Which solvable potential comes closest to a sum of two powers?

In the continuum in three dimensions, H = −∇² + V(r) (ħ = 1, mass ½), with V(r) = r^(3/2) + 0.2√r. With n radial nodes, bound the levels (n = 1, ℓ = 0), (n = 0, ℓ = 2), (n = 1, ℓ = 1) and (n = 2, ℓ = 0) by pointwise comparison with solvable potentials. Errors, in brackets, are relative to the kinetic energy.

Bounds are rounded outwards (lower ones down, upper ones up). Errors and the gap come from the printed numbers.

Let U be V plus the centrifugal term. If U − W ≥ c everywhere, min–max puts each level above c plus W's level, and U − W ≤ c puts it below. Each c is proved in interval arithmetic, for rounded parameters. Only some of the forms tried are listed. On each side the last is the best, leaving aside any that barely improves on a simpler one. Errors are measured from the middle of the node count's interval.

For n = 1, ℓ = 0, U = r^(3/2) + 0.2√r, and a validated node count gives 5.8615 < E < 5.8616, with a kinetic energy near 2.43.
- The Pöschl–Teller form, W = α²s(s − 1)/sinh²(αr) − α²b(b + 1) sech²(αr), has the level −α²(b − s − 2n)² if b > s + 2n. With α = 0.23, s = 0.98 and b = 16: W = −0.00103684/sinh²(0.23r) − 14.3888 sech²(0.23r) and U − W ≥ 14.7677, tightest at r ≈ 0.43 and 2.7. Adding −(0.23·13.02)² ≈ −8.9676 gives E ≥ 5.800 (2.5%).
- The oscillator form, W = s(s − 1)/r² + b²r², has the level b(4n + 2s + 1). With s = 1 and b = 0.721: W = 0.519841r² and U − W ≤ 1.044, tightest at r ≈ 2.2. Adding 0.721·7 ≈ 5.047 gives E ≤ 6.10 (9.8%).
- From above, the search found no gain from moving s away from 1 in the oscillator form.
The gap is 12%. This is how far the two best curves lie from U:
r | 0.32 | 0.72 | 2.2 | 2.9 | 3.6
probability inside r | 2% | 15% | 47% | 84% | 98%
Pöschl–Teller, below | 0.029 | 0.052 | 0.049 | 0.012 | 0.191
oscillator, above | 0.803 | 0.533 | 0.0003 | 0.137 | 0.571

For n = 0, ℓ = 2, U = r^(3/2) + 0.2√r + 6/r², and a validated node count gives 5.9952 < E < 5.9953, with a kinetic energy near 2.49.
- The Coulomb form, W = s(s − 1)/r² − b/r, has the level −b²/(2n + 2s)². With s = 3 and b = 8.97: W = 6/r² − 8.97/r and U − W ≥ 7.595, tightest at r ≈ 2.0. Adding −(8.97/6)² ≈ −2.23503 gives E ≥ 5.35 (26%).
- Pöschl–Teller, with α = 0.18, s = 2.92 and b = 23.8: W = 0.18164736/sinh²(0.18r) − 19.123776 sech²(0.18r) and U − W ≥ 20.1097, tightest at r ≈ 2.6. Adding −(0.18·20.88)² ≈ −14.1256 gives E ≥ 5.984 (0.45%).
- Oscillator, with s = 3 and b = 0.722: W = 6/r² + 0.521284r² and U − W ≤ 1.0368, tightest at r ≈ 2.2. Adding 0.722·7 ≈ 5.0540 gives E ≤ 6.091 (3.8%).
- The trigonometric Rosen–Morse form, W = s(s − 1)α²/sin²(αr) − bα cot(αr), has the level −b²/(2n + 2s)² + α²(n + s)² inside a wall at π/α. With α = 0.52, s = 3.88 and b = 8.77: W = 3.02155776/sin²(0.52r) − 4.5604 cot(0.52r) and U − W ≤ 3.2497, tightest at r ≈ 1.5 and 2.8. Adding 2.0176² − (8.77/7.76)² ≈ 2.7935 gives E ≤ 6.044 (2.0%).

For n = 1, ℓ = 1, U = r^(3/2) + 0.2√r + 2/r², and a validated node count gives 7.2673 < E < 7.2674, with a kinetic energy near 3.03.
- Coulomb, with s = 2 and b = 8.9: W = 2/r² − 8.9/r and U − W ≥ 7.561, tightest at r ≈ 2.0. Adding −(8.9/6)² ≈ −2.200 gives E ≥ 5.36 (63%).
- Pöschl–Teller, with α = 0.18, s = 1.95 and b = 24.3: W = 0.060021/sinh²(0.18r) − 19.919196 sech²(0.18r) and U − W ≥ 20.651, tightest at r ≈ 0.90 and 3.2. Adding −(0.18·20.35)² ≈ −13.4176 gives E ≥ 7.233 (1.1%).
- Oscillator, with s = 2 and b = 0.696: W = 2/r² + 0.484416r² and U − W ≤ 1.242, tightest at r ≈ 2.5. Adding 0.696·9 ≈ 6.264 gives E ≤ 7.51 (8.0%).
- Trigonometric Rosen–Morse, with α = 0.56, s = 2.79 and b = 6.85: W = 1.56614976/sin²(0.56r) − 3.836 cot(0.56r) and U − W ≤ 3.771, tightest at r ≈ 0.98 and 3.1. Adding 2.1224² − (6.85/7.58)² ≈ 3.688 gives E ≤ 7.46 (6.4%).

For n = 2, ℓ = 0, U = r^(3/2) + 0.2√r, and a validated node count gives 8.5397 < E < 8.5398, with a kinetic energy near 3.57.
- Pöschl–Teller, with α = 0.18, s = 0.96 and b = 24.8: W = −0.00124416/sinh²(0.18r) − 20.730816 sech²(0.18r) and U − W ≥ 21.1994, tightest at r ≈ 3.5. Adding −(0.18·19.84)² ≈ −12.7535 gives E ≥ 8.445 (2.7%).
- Trigonometric Rosen–Morse, with α = 0.58, s = 1.86 and b = 5.44: W = 0.53810544/sin²(0.58r) − 3.1552 cot(0.58r) and U − W ≤ 4.703, tightest at r ≈ 0.62 and 3.6. Adding 2.2388² − (5.44/7.72)² ≈ 4.516 gives E ≤ 9.22 (19%).
- Oscillator, with s = 1 and b = 0.673: W = 0.452929r² and U − W ≤ 1.471, tightest at r ≈ 2.9. Adding 0.673·11 ≈ 7.403 gives E ≤ 8.88 (9.5%).

By these comparisons, the step from (n = 1, ℓ = 0) up to (n = 0, ℓ = 2) is between −0.12 and 0.25, which leaves their order open.